Handy–Bessis bounds for a planar rotor in the potential sin 2φ − 12 cos 3φ

A planar rotor has H = n² + V in units of its rotational constant, with V = sin 2φ − 12 cos 3φ and n = −i d/dφ on functions of period 2π. V has a local minimum of −12.9 at φ ≈ 2.10; a local minimum of −12.0 at φ ≈ −0.0185; a local minimum of −11.1 at φ ≈ −2.08; a local maximum of 11.1 at φ ≈ −1.06; a local maximum of 12.0 at φ ≈ −3.12; a local maximum of 12.9 at φ ≈ 1.04. Bound the lowest level, E₀.

Bounds, including derived ones, are rounded outwards (lower ones down, upper ones up). Widths come from the printed numbers.

The lowest state has no node, so cₜ = ∫ψ cos tφ dφ and sₜ = ∫ψ sin tφ dφ are the moments of a positive measure. For a test function h, (H − E)h = R with
  R = −h″ + (sin 2φ − 12 cos 3φ − E)h.
At E = E₀, ∫Rψ dφ = 0. Taking h = cos tφ and sin tφ gives
  −6cₜ₊₃ + [t² − E]cₜ − 6cₜ₋₃ + 0.5sₜ₊₂ − 0.5sₜ₋₂ = 0
  −0.5cₜ₊₂ + 0.5cₜ₋₂ − 6sₜ₊₃ + [t² − E]sₜ − 6sₜ₋₃ = 0
With c₀ = 1, in terms of E, c₁, s₁, c₂, s₂ and s₃,
  c₃ = (−E + s₂)/12
  s₄ = (E + 12c₁ + 24s₁ − 24Es₁ + 143s₂)/144
  c₄ = (2c₁ − 2Ec₁ + s₁ − 12c₂ + s₃)/12
  s₅ = (12 − 2c₁ + 2Ec₁ + 143s₁ + 12c₂ + 96s₂ − 24Es₂ − s₃)/144
  c₅ = (E − 1716c₁ + 24s₁ − 24Es₁ + 1152c₂ − 288Ec₂ + 143s₂)/1728

Their Toeplitz matrix must be positive. Where that fails, some h has R > 0, which the integral above forbids at E₀. The table has the best bounds found as more moments are used, each with an exactly checked h. Diagonalization guides the search for E. The interval's width is relative to the first excitation energy, E₁ − E₀ ≈ 0.720.

moments up to | matrix size | E₀ | width | seconds
harmonic 4 | 5 | [−12.46, 11.63] | 33 | 0.02
harmonic 6 | 7 | [−8.47, 0.04] | 12 | 0.02
harmonic 8 | 9 | [−8.15, 0.04] | 11 | 0.03
harmonic 10 | 11 | [−6.39, −4.91] | 2.1 | 0.05
harmonic 12 | 13 | [−6.08, −5.93] | 0.21 | 0.07
harmonic 14 | 15 | [−6.025, −6.005] | 0.028 | 0.1
harmonic 16 | 17 | [−6.0157, −6.0135] | 0.0031 | 0.1
harmonic 20 | 21 | [−6.014594, −6.014576] | 2.5×10⁻⁵ | 0.2
harmonic 24 | 25 | [−6.014584861, −6.014584792] | 9.6×10⁻⁸ | 0.5

E₀ is concave in the coefficient of sin 2φ in V, with slope ⟨sin 2φ⟩. The same method gives E₀ ≥ −5.96264582 at 0.93 and E₀ ≥ −6.06661042 at 1.07. The chords to E₀ ≤ −6.014584792 at 1 put ⟨sin 2φ⟩ in [−0.7433, −0.7419], and diagonalization gives −0.7426.

Let E* be the lowest level for V = 0.5 sin 2φ − 12 cos 3φ. With test functions h,
  R = −h″ + (0.5 sin 2φ − 12 cos 3φ − E)h
  −6cₜ₊₃ + [t² − E]cₜ − 6cₜ₋₃ + 0.25sₜ₊₂ − 0.25sₜ₋₂ = 0
  −0.25cₜ₊₂ + 0.25cₜ₋₂ − 6sₜ₊₃ + [t² − E]sₜ − 6sₜ₋₃ = 0
  c₃ = (−2E + s₂)/24
  s₄ = (2E + 24c₁ + 96s₁ − 96Es₁ + 575s₂)/576
  c₄ = (4c₁ − 4Ec₁ + s₁ − 24c₂ + s₃)/24
Moments up to harmonic 24 put E* in [−5.646289632, −5.646289546], and E* − E₀ in [0.368295160, 0.368295315].